Band bottom of a base-centred orthorhombic array of antidots with space group Cmcm

A particle in the infinite continuum has H = −∇²/(4π²) + V. The cell is spanned by perpendicular vectors of lengths 1, 1.25 and 1.5, with the extra translation (1/2, 1/2, 0). With centres in fractional coordinates, V = 0.5 in balls of radius 0.31 centred at (0, 0.45, 1/4) and (0, 0.55, 3/4); and V = 0 elsewhere. Bound its least energy E₀.

Bounds are rounded outwards (lower ones down, upper ones up), and each term in a sum's upper bound is rounded up. Percentage widths come from the printed numbers.

The balls fill f = 4×(4π/3)×0.31³/1.875 ≈ 0.2662149 of the cell. So ⟨V⟩ ≈ 0.133107, its variance is σ² ≈ 0.04884, and 0 ≤ E₀ ≤ 0.1332. Wave vectors are listed in the reciprocal basis, so exp(2πi G·r) is periodic for integers G = (h, j, l) with h + j even, and |G|² = h² + 0.64j² + (4/9)l². The ground state is periodic, and every wave but the constant has kinetic energy t = |G|² ≥ 4/9. Temple's bound is ⟨V⟩ − σ²/(4/9 − ⟨V⟩) ≥ −0.024, no better than min V. Capping all those t at 4/9 lowers H to 4/9 + V minus 4/9 times the projector on the constant. So E is a lower bound if 4/9 + V − E is positive, with harmonic mean at least 4/9. At E = 0.0674 that mean is 1/(0.2662149/(4/9 + 0.4326) + 0.7337851/(4/9 − 0.0674)) ≈ 0.44451.

The Fourier coefficients are V(G) = V f F S, where F = 3(sin x − x cos x)/x³ at x = 2π|G| × radius, and S is the mean of exp(−2πi G·r) over the centres. Let w sum |V(G)|² over a set of equivalent G, so that by Parseval the w total σ². Among the first shells, it vanishes for (0, 0, 1) and (0, 0, 3). Off the constant, H ≥ t, so by the Schur complement any E below 4/9 with Σ w/(t − E) ≤ ⟨V⟩ − E is a lower bound. Try E = 0.1105, with F and w calculated from unrounded values:

G | count | t | x | F | S | w | w/(t − 0.1105) ≤
(1, 1, 0) | 4 | 1.64 | 2.49 | 0.501 | −0.951 | 0.016103 | 0.01053
(0, 0, 2) | 2 | 16/9 | 2.60 | 0.469 | −1 | 0.0078005 | 0.00468
(1, 1, 1) | 8 | 469/225 | 2.81 | 0.403 | −0.309 | 0.002194 | 0.00112
(0, 2, 0) | 2 | 2.56 | 3.12 | 0.311 | 0.809 | 0.002247 | 0.00092
(0, 2, 1) | 4 | 676/225 | 3.38 | 0.238 | 0.588 | 0.001385 | 0.00048
(1, 1, 2) | 8 | 769/225 | 3.60 | 0.179 | 0.951 | 0.0041031 | 0.00125
(2, 0, 0) | 2 | 4 | 3.90 | 0.109 | 1 | 0.0004239 | 0.00011

The remaining 0.01458, or 30% of σ², has t ≥ 976/225 and adds at most 0.00345. The total, 0.02254, is under ⟨V⟩ − E ≥ 0.02260, so E₀ ≥ 0.1105, which beats 0.0674.

Now keep all waves below t = Λ, and write [g] for a function's matrix in them. Schur's bound subtracts ([V²] − [V]²)/(Λ − E) from [V]. Capping the kinetic energy at Λ replaces [V] by [1/(Λ + V − E)]⁻¹ − Λ + E, since a positive g is at least [1/g]⁻¹. Either way, E is a lower bound if t plus that matrix has no eigenvalue below E.

waves | Λ | Ritz (upper) | Schur | capped | width/(⟨V⟩ − E₀) | time
1 | 4/9 | 0.134 | 0.018 | 0.067 | 394% | 4 ms
17 | 2.56 | 0.1188 | 0.1109 | 0.1116 | 42% | 5 ms
43 | 5.64 | 0.1170 | 0.1144 | 0.1145 | 15% | 10 ms
157 | 11.4 | 0.11628 | 0.11557 | 0.11558 | 4.1% | 39 ms
399 | 21.9 | 0.11618 | 0.11588 | 0.11588 | 1.8% | 0.2 s
983 | 40.3 | 0.11612 | 0.11599 | 0.11599 | 0.77% | 2.1 s

So 0.11599 ≤ E₀ ≤ 0.11612. The table's percentages take ⟨V⟩ − E₀ as 0.016987. From 157 waves on, the width falls about as Λ^−1.3. The Ritz state has kinetic energy 0.015, and 20% of its weight in the balls, which fill 27%.

Second-order perturbation theory has Σw/t ≈ 0.009819 + 0.004388 + 0.001053 + 0.000878 + 0.000461 + 0.001201 + 0.000106, plus at most 0.00337. Its energy, in [0.1118, 0.1153], is provably too low.

At other strengths:

V scaled by | ⟨V⟩ | capped, one wave | E₀ from 399 waves
−1 | −0.1331 | −0.2726 | [−0.15399, −0.15362]
0.25 | 0.0333 | 0.0272 | [0.03211, 0.03214]
1 | 0.1331 | 0.0674 | [0.11588, 0.11618]
4 | 0.5324 | 0.1009 | [0.3263, 0.3297]